Weighted Anderson clusters for the spin-(½, 1, ½) Heisenberg three-leg ladder

Each cell n ∈ ℤ has spins aₙ, bₙ and cₙ of lengths ½, 1 and ½ (ħ = 1), and

H = Σₙ [aₙ·aₙ₊₁ + bₙ·bₙ₊₁ + cₙ·cₙ₊₁ + 0.5 (aₙ·bₙ + bₙ·cₙ)].

Bound the ground-state energy per cell, e, by sharing each coupling among its copies in a finite cluster, equally and then optimally.

Gaps and percentage ranges come from the printed, rounded bounds, and the ranges are rounded outwards (lower ends down, upper ends up).

If the translates of K add up to H, then e is at least K's lowest level. All bounds are verified and rounded outwards. On the consecutive sites a₁, b₁, c₁, a₂, b₂, c₂ (written a₁…c₂), equal shares give

K = a₁·a₂ + b₁·b₂ + c₁·c₂ + (1/4) (a₁·b₁ + a₂·b₂ + b₁·c₁ + b₂·c₂).

The sectors of K begin at −3.63704 for total spin 0 (6 multiplets), −2.851 for 1 (13), −1.762 for 2 (11), −0.309 for 3 (5) and 2 for 4 (1). The lowest is a root of 16λ⁴ + 96λ³ + 136λ² − 36λ − 111. So e ≥ −3.638.

On a₁…b₃, equal shares give

K = (1/2) (a₁·a₂ + a₂·a₃ + b₁·b₂ + b₂·b₃) + c₁·c₂ + (1/6) (a₁·b₁ + a₂·b₂ + a₃·b₃) + (1/4) (b₁·c₁ + b₂·c₂).

The lowest sectors of K begin at −3.070 for total spin ½ (43 multiplets), −2.810 for 3/2 (59), −2.078 for 5/2 (46) and −1.084 for 7/2 (23). So e ≥ −3.070.

The lowest multiplet has ⟨a₁·a₂⟩ = −0.478 and ⟨a₂·a₃⟩ = −0.473; ⟨b₁·b₂⟩ = −1.462 and ⟨b₂·b₃⟩ = −1.466; ⟨a₁·b₁⟩ = −0.63, ⟨a₂·b₂⟩ = −0.37 and ⟨a₃·b₃⟩ = −0.65; ⟨b₁·c₁⟩ = −0.358 and ⟨b₂·c₂⟩ = −0.313. To first order, moving part of a positive coupling to a copy with a higher mean raises the level. Optimizing and rounding gives

K = 0.5 a₁·a₂ + 0.5 a₂·a₃ + 0.5 b₁·b₂ + 0.5 b₂·b₃ + c₁·c₂ − 0.1 a₁·b₁ + 0.7 a₂·b₂ − 0.1 a₃·b₃ + 0.1 b₁·c₁ + 0.4 b₂·c₂.

The lowest sectors of K begin at −2.994 for total spin ½, −2.982 for 3/2, −2.666 for 5/2 and −1.758 for 7/2. So e ≥ −2.994. This cluster's −2.993 in the table below uses the shares before rounding.

Matrix-product states of bond dimension χ give e ≤ −2.319 (χ = 2), −2.455 (χ = 4), −2.583 (χ = 8), −2.609 (χ = 16), −2.620 (χ = 32) and −2.622 (χ = 48). For 8 of the 17 clusters tried, picked by their results, the table has the lower bound with equal shares, that level's total spin, and the bound with optimized shares. A gap is the distance to −2.622 as a fraction of |e| ≈ 2.622.

cluster | spins | states | equal shares | total spin | gap | optimized | gap | time
a₁…c₂ | 6 | 144 | −3.638 | 0 | 39% | −3.638 | 39% | 0.03 s
b₁…b₃ | 7 | 432 | −3.171 | 1 | 21% | −3.164 | 21% | 0.04 s
c₁…a₄ | 8 | 576 | −3.216 | 0 | 23% | −3.196 | 22% | 0.09 s
a₁…b₃ | 8 | 864 | −3.070 | ½ | 17% | −2.993 | 14% | 0.1 s
b₁…c₃ | 8 | 864 | −3.070 | ½ | 17% | −2.993 | 14% | 0.1 s
a₁…c₃ | 9 | 1728 | −2.969 | 0 | 13% | −2.820 | 7.6% | 0.3 s
a₁…a₄ | 10 | 3456 | −2.911 | ½ | 11% | −2.803 | 6.9% | 0.5 s
a₁…b₄ | 11 | 10368 | −2.873 | ½ | 9.6% | −2.773 | 5.8% | 1 s

So −2.773 ≤ e ≤ −2.622. The lower bound comes from the row a₁…b₄, whose shares are listed below. Optimized, a₁…c₃ already beats the −2.873 of eleven spins with equal shares. On a₁…c₃ optimizing gains 0.149. With the rest kept equal, reweighting aₙ·aₙ₊₁, bₙ·bₙ₊₁ and cₙ·cₙ₊₁ alone recovers under 0.1% of the unrounded gain; aₙ·bₙ and bₙ·cₙ alone, over 99.9%.

On a₁…b₄, the rounded shares below, listed from left to right, prove e ≥ −2.773. At the optimum, some state of the lowest level gives all copies of a term one mean. The means are uncertified.

term | copies' means at equal shares | new shares | common mean at the optimum | trial state
aₙ·aₙ₊₁ | −0.55, −0.33, −0.54 | 0.29, 0.49, 0.22 | −0.438 | −0.400
bₙ·bₙ₊₁ | −1.55, −1.21, −1.56 | 0.28, 0.5, 0.22 | −1.396 | −1.304
cₙ·cₙ₊₁ | −0.46, −0.48 | 0.48, 0.52 | −0.451 | −0.400
aₙ·bₙ | −0.52, −0.41, −0.41, −0.57 | −0.01, 0.31, 0.22, −0.02 | −0.481 | −0.518
bₙ·cₙ | −0.62, −0.40, −0.49 | −0.03, 0.42, 0.11 | −0.493 | −0.518

The classical energy is −2, so fluctuations deepen it by 31.1 to 38.7%. Linear spin-wave theory gives −2.5721, above [−2.773, −2.622].

With coupling J on aₙ·bₙ and bₙ·cₙ, the cluster a₁…b₃ has these rounded best shares. The upper bounds use χ ≤ 16.

J | equal-share bound | shares of aₙ·aₙ₊₁ | bₙ·bₙ₊₁ | aₙ·bₙ | bₙ·cₙ | e ≥ | e ≤
0.25 | −2.879 | 0.5, 0.5 | 0.5, 0.5 | −0.05, 0.35, −0.05 | 0.05, 0.2 | −2.816 | −2.379
0.75 | −3.319 | 0.5, 0.5 | 0.5, 0.5 | 0, 0.75, 0 | 0.25, 0.5 | −3.242 | −2.893
1 | −3.614 | 0.5, 0.5 | 0.5, 0.5 | 0, 1, 0 | 0.25, 0.75 | −3.534 | −3.216
1.5 | −4.306 | 0.5, 0.5 | 0.5, 0.5 | 0.25, 1.25, 0 | 0.25, 1.25 | −4.219 | −3.950